Classical Heisenberg spins on the honeycomb lattice, with J₁, J₂, J₃, J₅ and J₆

The infinite honeycomb lattice consists of the integer points (x, y) with x − y not divisible by 3, with metric R² = x² + xy + y². Each site has a classical unit vector S in three dimensions, and H = Σ J Sᵢ·Sⱼ, counting each pair once, with couplings labelled by symmetry class.

class | R² | example | pairs per site
1 | 1 | (1,0) to (0,1) | 3/2
2 | 3 | (2,0) to (0,1) | 3
3 | 4 | (−1,0) to (1,0) | 3/2
5 | 9 | (−2,0) to (1,0) | 3
6 | 12 | (−2,0) to (0,2) | 3

Bound the ground-state energy per site, E₀, for (J₁, J₂, J₃, J₅, J₆) = (5, −2, 2, 1, 1), (4, −1, 1, 1, 1), (8, 5, −5, 1, 1) and (−6, 3, −1, −2, −1).

Decimal bounds are rounded outwards (lower ones down, upper ones up). The field that saturates the spins is rounded up, and gaps come from the printed bounds.

The Luttinger–Tisza method relaxes |S| = 1 on every site to ⟨|S|²⟩ = 1 on average. The energy is then a quadratic form in Fourier modes, so E₀ ≥ min λ(k), where λ is the lowest eigenvalue of Λ = ½ Σ J e^(ik·r), summed over the separations r from one sublattice to another. Here k·r = ux + vy, and the sublattices are those of (0,1) and (1,0). The nonzero upper entries are
Λ₁₁ = Λ₂₂ = J₂(cos(2u−v) + cos(u+v) + cos(u−2v)) + J₅(cos 3u + cos(3u−3v) + cos 3v) + J₆(cos(4u−2v) + cos(2u+2v) + cos(2u−4v))
Λ₁₂ = (1/2)J₁(e^(i(u−v)) + e^(iv) + e^(−iu)) + (1/2)J₃(e^(2iu) + e^(−2iv) + e^(i(−2u+2v)))

Symmetric points of the zone, with some exact eigenvalues, are:
k₁ = (0°, 0°): (6J₂ + 6J₅ + 6J₆ − 3J₁ − 3J₃)/2, (3J₁ + 6J₂ + 3J₃ + 6J₅ + 6J₆)/2
k₂ = (120°, 0°): (6J₅ − 3J₂ − 3J₆)/2 (×2)
k₃ = (120°, 60°): (J₁ − 2J₂ − 3J₃ − 2J₅ + 6J₆)/2, (3J₃ + 6J₆ − J₁ − 2J₂ − 2J₅)/2

For (5, −2, 2, 1, 1), in terms of each class's mean C = ⟨Sᵢ·Sⱼ⟩, the energy per site is E = (15/2)C₁ − 6C₂ + 3C₃ + 3C₅ + 3C₆ ≥ −45/2. A squared sum of the spins a, b, c, … of a cluster is never negative, and averaging it over the cluster's symmetry images constrains these means. Brackets give the classes of its pairs. Elaborate squares can do better than simple ones, but are listed only where they match the best bound from λ.
On the regular hexagon a (1,0), b (2,0), c (0,1), d (2,1), e (0,2), f (1,2) [ab, ac, bd, ce, df, ef in class 1; ad, ae, bc, bf, cf, de in 2; af, be, cd in 3], ⟨|a + b + c + d + e + f|²⟩ = 6 + 12C₁ + 12C₂ + 6C₃, so L₁ = 1 + 2C₁ + 2C₂ + C₃ ≥ 0.
On the rectangle a (0,−1), b (−1,0), c (1,0), d (0,1) [ab, cd in 1; ac, bd in 2; ad, bc in 3], ⟨|a + b − c − d|²⟩ = 4 + 4C₁ − 4C₂ − 4C₃, so L₂ = 1 + C₁ − C₂ − C₃ ≥ 0.
On the centred triangle a (3,−2), b (−1,0), c (1,0), d (1,2) [ac, bc, cd in 3; ab, ad, bd in 6], L₃ = ⟨|a + b + 2c + d|²⟩ = 7 + 12C₃ + 6C₆ ≥ 0.
On the centred triangle a (−1,0), b (2,0), c (0,1), d (−1,3) [ac, bc, cd in 2; ab, ad, bd in 5], L₄ = ⟨|a + b − 2c + d|²⟩ = 7 − 12C₂ + 6C₅ ≥ 0.
On the sites of L₃, ⟨|a + b + c + d|²⟩ = 4 + 6C₃ + 6C₆, so L₅ = 2 + 3C₃ + 3C₆ ≥ 0. So E + 193/16 = (15/8)L₁ + (15/4)L₂ + (5/16)L₃ + (1/2)L₄ + (3/8)L₅ ≥ 0.
In floating point, λ = −21/2, 9/2, 7/2 at the symmetric points. The least found is −11.8459, at k = (33.8°, 0°). A grid of N steps along each reciprocal period misses at most B(2π/N)²/8, where B sums bounds on Λ's second derivatives in those phases. With B = 134/3, the grids N = 8, 64, 8192 (refined only where needed, in interval arithmetic) have the least λ = −11.6414, −11.8459, −11.84589, and so prove E₀ ≥ −15.1, −11.900, −11.8459, in 0.2 s.
Coplanar spins at azimuth k·r + φ on the site at r (one φ for each sublattice), with k = (33.8°, 0°), φ = (0°, 180°), all at polar angle 90° (as whenever none is given), have C = (−0.88732, 0.68101, −0.58738, 0.20156, 0.01752) and E ≤ −11.8458. So −11.8459 ≤ E₀ ≤ −11.8458. Relative to the size of the upper bound, the gaps were 90% (bonds), 1.8% (squares) and 0.00084% (Luttinger–Tisza, all from the grid and rounding). The lower bound used only ⟨|S|²⟩ = 1, so it holds for every mode. The uniform mode has eigenvalue 21/2, so at magnetization M, E ≥ −11.8459 + 22.3459M², and a field h ≥ 44.70, which adds −hM, saturates the spins.

For (4, −1, 1, 1, 1), E = 6C₁ − 3C₂ + (3/2)C₃ + 3C₅ + 3C₆ ≥ −33/2.
On the sites of L₄, ⟨|a + b − c + d|²⟩ = 4 − 6C₂ + 6C₅, so L₆ = 2 − 3C₂ + 3C₅ ≥ 0.
On the centred triangle a (1,−1), b (1,0), c (2,0), d (0,1) [ab, bc, bd in 1; ac, ad, cd in 2], L₇ = ⟨|a + 2b + c + d|²⟩ = 7 + 12C₁ + 6C₂ ≥ 0. So E + 17/2 = (3/2)L₂ + (1/8)L₄ + L₅ + (3/4)L₆ + (3/8)L₇ ≥ 0.
Here λ = −9/2, 3, 5/2 at the symmetric points. The least found is −8.1569, at k = (45°, 0°). With B = 112/3, the grids N = 8, 64, 8192 each have the least λ = −8.15685, and so prove E₀ ≥ −11.1, −8.202, −8.1569.
Coplanar spins with k = (45°, 0°), φ = (0°, 180°) have C = (−0.80474, 0.47140, −1/3, −0.13807, −1/3) and E ≤ −8.1568. So −8.1569 ≤ E₀ ≤ −8.1568. The gaps were 102% (bonds), 4.2% (squares) and 0.0012% (Luttinger–Tisza, all from the grid and rounding).

For (8, 5, −5, 1, 1), E = 12C₁ + 15C₂ − (15/2)C₃ + 3C₅ + 3C₆ ≥ −81/2.
On the sites of L₇, ⟨|a + b + c + d|²⟩ = 4 + 6C₁ + 6C₂, so L₈ = 2 + 3C₁ + 3C₂ ≥ 0.
On a (0,−1), b (3,−1), c (1,0), d (2,0), e (0,1), f (2,1) [bd, cd, ce, df in 1; ac, bc, bf, cf, de in 2; ae, ef in 3; ad, be in a further class 4, with R² = 7; ab in 5; af in 6], ⟨|a + b + c + d − e + f|²⟩ = 6 + 4C₁ + 6C₂ − 4C₃ + 2C₅ + 2C₆, so L₉ = 3 + 2C₁ + 3C₂ − 2C₃ + C₅ + C₆ ≥ 0. So E + 29/2 = 2L₈ + 3L₉ + (3/2)(1 − C₃) ≥ 0.
Here λ = 33/2, −6, −29/2 at the symmetric points. The least found is −29/2, at k₃.
Collinear spins with k = (180°, 0°), φ = (0°, 0°) have C = (−1/3, −1/3, 1, −1/3, 1) and E = −29/2. So E₀ = −29/2. The gaps were 179% (bonds) and 0 (squares).

For (−6, 3, −1, −2, −1), E = −9C₁ + 9C₂ − (3/2)C₃ − 6C₅ − 3C₆ ≥ −57/2.
On (−1,0), (1,0), (2,0) [bc in 1; ab in 3; ac in 5], ⟨|a + b − 2c|²⟩ = 6 − 4C₁ + 2C₃ − 4C₅, so L₁₀ = 3 − 2C₁ + C₃ − 2C₅ ≥ 0.
On the rectangle a (2,0), b (0,1), c (2,3), d (0,4) [ab, cd in 2; ac, bd in 5; ad, bc in 6], ⟨|a + b − c − d|²⟩ = 4 + 4C₂ − 4C₅ − 4C₆, so L₁₁ = 1 + C₂ − C₅ − C₆ ≥ 0.
On the sites of L₁, ⟨|a − b − c + d + e − f|²⟩ = 6 − 12C₁ + 12C₂ − 6C₃, so L₁₂ = 1 − 2C₁ + 2C₂ − C₃ ≥ 0. So E + 21/2 = (3/2)L₁₀ + 3L₁₁ + 3L₁₂ ≥ 0.
Here λ = −21/2, −9, −11/2 at the symmetric points. The least found is −21/2, at k₁.
Collinear spins with k = (0°, 0°), φ = (0°, 0°) have C = (1, 1, 1, 1, 1) and E = −21/2. So E₀ = −21/2. The gaps were 171% (bonds) and 0 (squares).